Two qubits with XY exchange, and two modes with anisotropic coupling

With Pauli matrices X, Y, Z and untruncated oscillators a and b, in units of a's quantum,
H = 0.25(X₁X₂ + Y₁Y₂) + a†a + 1.5b†b + [(0.3(X₁ + X₂) − 0.15i(Y₁ + Y₂))a† + h.c.] + [(0.4X₁ − 0.2iY₁ + 0.2X₂ − 0.1iY₂)b† + h.c.].
Bound the ground energy E from below, by sums of squares and by constraints on the ground state's moments.

Bounds are rounded outwards (lower ones down, upper ones up). Gaps and percentages come from the printed numbers, unless stated otherwise.

H is real and commutes with Z₁Z₂(−1)^(a†a + b†b). A Ritz state with up to 8 quanta gives E ≤ −0.5732216, which is S ≈ 0.0732 below the uncoupled level at −0.500. Dropping the squares A†A with A = 0.3(X₁ + X₂) − 0.15i(Y₁ + Y₂) + a and 1.5A†A with A = (4/15)X₁ − (2/15)iY₁ + (2/15)X₂ − (1/15)iY₂ + b leaves −47/120 − (59/300)Z₁ − (7/60)Z₂ − (11/300)X₁X₂ + (107/600)Y₁Y₂, so E ≥ −0.7717, a gap of 2.7 S.

Any other squares A†A may be dropped too, if what remains acts on the qubits alone. Letting A combine a, a†, b, b† and qubit operators of the same symmetry gives −0.6069, closing 83% of that gap. Further terms in A, the best pair first, with the runners-up in brackets:
Z₁a and Z₁a†: −0.5940, 90% closed (in their place, the pair with Z₁b would reach about −0.5949 and that with Z₁Z₂a −0.5955).
Z₁b and Z₁b†: −0.5830, 95% closed (in their place, the pair with Z₂a would reach about −0.5856 and that with Z₁Z₂a −0.5867).
Z₂a and Z₂a†: −0.5755, 99% closed (in their place, the pair with Z₁Z₂a would reach about −0.5755 and that with Z₂b −0.5807).
Z₂b and Z₂b†: −0.5747, 99% closed (in their place, the pair with X₁X₂b would reach about −0.5748 and that with iY₁X₂a −0.5750).

Pruned and rounded, such a certificate is H = R + Σ Qᵢⱼvᵢ†vⱼ, with Q positive semidefinite and given by its lower triangle:
v = (X₁, iY₁, iY₂, Z₁X₂, iZ₁Y₂, a, b, b†, Z₁a, Z₁a†, Z₁b),
Q = [0.108; −0.002, 0.19; 0.023, 0.042, 0.019; −0.021, 0.145, 0.028, 0.125; 0.062, −0.006, 0.018, −0.02, 0.05; −0.033, 0.004, 0.001, 0, 0.001, 0.103; 0.091, −0.031, −0.011, −0.021, −0.003, −0.239, 0.59; 0.043, 0.039, 0.021, 0.021, 0.03, −0.001, 0, 0.031; −0.096, 0.282, 0.028, 0.272, −0.11, 0, −0.009, 0.006, 0.842; 0.058, 0.051, 0.029, 0.028, 0.041, 0, −0.006, 0.039, 0, 0.055; −0.13, 0.266, 0.033, 0.2, −0.068, −0.03, 0, 0, 0.239, 0.001, 0.879].
Expanding reproduces H's terms with oscillators, for example:
X₁a: −0.033 + 0.282 + 0.051 = 0.3
iY₁a: 0.096 + 0.058 − 0.004 = 0.15
X₂a: 0.272 + 0.028 = 0.3
iY₂a: −0.001 + 0.11 + 0.041 = 0.15
X₁b: 0.091 + 0.043 + 0.266 = 0.4
iY₁b: 0.13 + 0.031 + 0.039 = 0.2
X₂b: 0.2
iY₂b: 0.011 + 0.021 + 0.068 = 0.1
a†a: 0.103 + 0.842 + 0.055 = 1
b†b: 0.59 + 0.031 + 0.879 = 1.5
What remains is R = −0.578 − 0.04(Z₁ + Z₂) − 0.04X₁X₂ + 0.042Y₁Y₂ + 0.056Z₁Z₂, whose lowest eigenvalue gives E ≥ −0.637. This short version closes 68% of the first gap.

Allowing every A that is linear in the oscillators is the same as minimizing ⟨H⟩ over moments of degree 2 with all ⟨A†A⟩ ≥ 0, and gives −0.57337. An eigenstate also has ⟨[H, O]⟩ = 0, which that optimum violates. Of the most violated cases, these four gain most, with shares from unrounded bounds:
[H, X₂a] = −0.3 − 0.15Z₂ − 0.3X₁X₂ + 0.15iY₁X₂ − X₂a − 0.5iY₁Z₂a + 0.3(Z₂a² − Z₂a†a) + 0.2(Z₂ab − Z₂b†a) has the mean 0.0016. Imposed alone, it closes 1.3% of what is left.
[H, iY₂a] = −0.15 − 0.3Z₂ − 0.3iX₁Y₂ − 0.15Y₁Y₂ − iY₂a − 0.5X₁Z₂a − 0.6(Z₂a² + Z₂a†a) − 0.4(Z₂ab + Z₂b†a) has the mean −0.0014. Imposed alone, it closes under 1% of what is left.
[H, Z₁X₂a] = −0.3Z₁ + 0.15(X₁X₂ − Z₁Z₂) − 0.3iY₁X₂ − 0.5iY₁a − Z₁X₂a − 0.3(X₁X₂a² − X₁X₂a†a − Z₁Z₂a² + Z₁Z₂a†a) − 0.6i(Y₁X₂a² + Y₁X₂a†a) − 0.4(X₁X₂ab − X₁X₂b†a) − 0.8i(Y₁X₂ab + Y₁X₂b†a) + 0.2(Z₁Z₂ab − Z₁Z₂b†a) has the mean −0.0014. Imposed alone, it closes under 1% of what is left.
[H, X₂b] = −0.2 − 0.1Z₂ − 0.4X₁X₂ + 0.2iY₁X₂ − 1.5X₂b − 0.5iY₁Z₂b + 0.3(Z₂ab − Z₂a†b) + 0.2(Z₂b² − Z₂b†b) has the mean 9.1e-4. Imposed alone, it closes under 1% of what is left.
A ground state has ⟨O†[H, O]⟩ ≥ 0 as well, since O cannot lower its energy. The cases that limit the fourth moments are
O = a²: ⟨0.6(X₁a†²a + X₂a†²a) − 0.3i(Y₁a†²a + Y₂a†²a) + 2a†²a²⟩ ≤ 0.
O = ab: ⟨0.4X₁a†b†a − 0.2iY₁a†b†a + 0.2X₂a†b†a − 0.1iY₂a†b†a + 0.3(X₁a†b†b + X₂a†b†b) − 0.15i(Y₁a†b†b + Y₂a†b†b) + 2.5a†b†ab⟩ ≤ 0.
O = b²: ⟨0.8X₁b†²b − 0.4iY₁b†²b + 0.4X₂b†²b − 0.2iY₂b†²b + 3b†²b²⟩ ≤ 0.

In the table O runs over the products whose commutator fits the degree, and ⟨Oᵢ†[H, Oⱼ]⟩ is a positive matrix. A row keeps the bound from a subset of its constraints if that came out higher.
constraints | moments | lower bound | gap/S | time
degree 2: squares | 65 | −0.57337 | 0.0020 | 20 ms
and [H, O] | 65 | −0.57336 | 0.0019 | 30 ms
and O†[H, O] | 65 | −0.57336 | 0.0019 | 60 ms
degree 4: squares alone | 291 | −0.57337 | 0.0020 | 0.3 s
and O†[H, O] for O = a², ab, b² | 291 | −0.5732259 | 5.9e-5 | 0.3 s
and [H, O] | 291 | −0.5732227 | 1.5e-5 | 0.3 s
and O†[H, O] | 291 | −0.5732227* | 1.5e-5 | 0.9 s
*Proved, but the solver was too inaccurate to tell whether these constraints give more.
Squares of degree 4 alone gain nothing, as their quartic terms cannot cancel. The solver's residuals are bounded with the ground state's ‖aᵏψ‖ ≤ 0.9ᵏ and ‖bᵏψ‖ ≤ 0.6ᵏ, which follow from taking those powers for O.

With ⟨H⟩ held below the Ritz bound, the sixth row encloses these moments of the equal mixture of ground states:
moment | first row's optimum (uncertified) | proved
⟨X₁X₂⟩ | 0.670 | [0.6707, 0.6709]
⟨Y₁Y₂⟩ | −0.196 | [−0.1960, −0.1958]
⟨X₁a⟩ | −0.440 | [−0.4397, −0.4395]
⟨iY₁a⟩ | −0.166 | [−0.1656, −0.1655]
⟨X₂a⟩ | −0.466 | [−0.4652, −0.4651]
⟨iY₂a⟩ | −0.218 | [−0.2181, −0.2180]
⟨X₁b⟩ | −0.353 | [−0.3533, −0.3532]
⟨iY₁b⟩ | −0.196 | [−0.1956, −0.1955]
⟨X₂b⟩ | −0.290 | [−0.2902, −0.2901]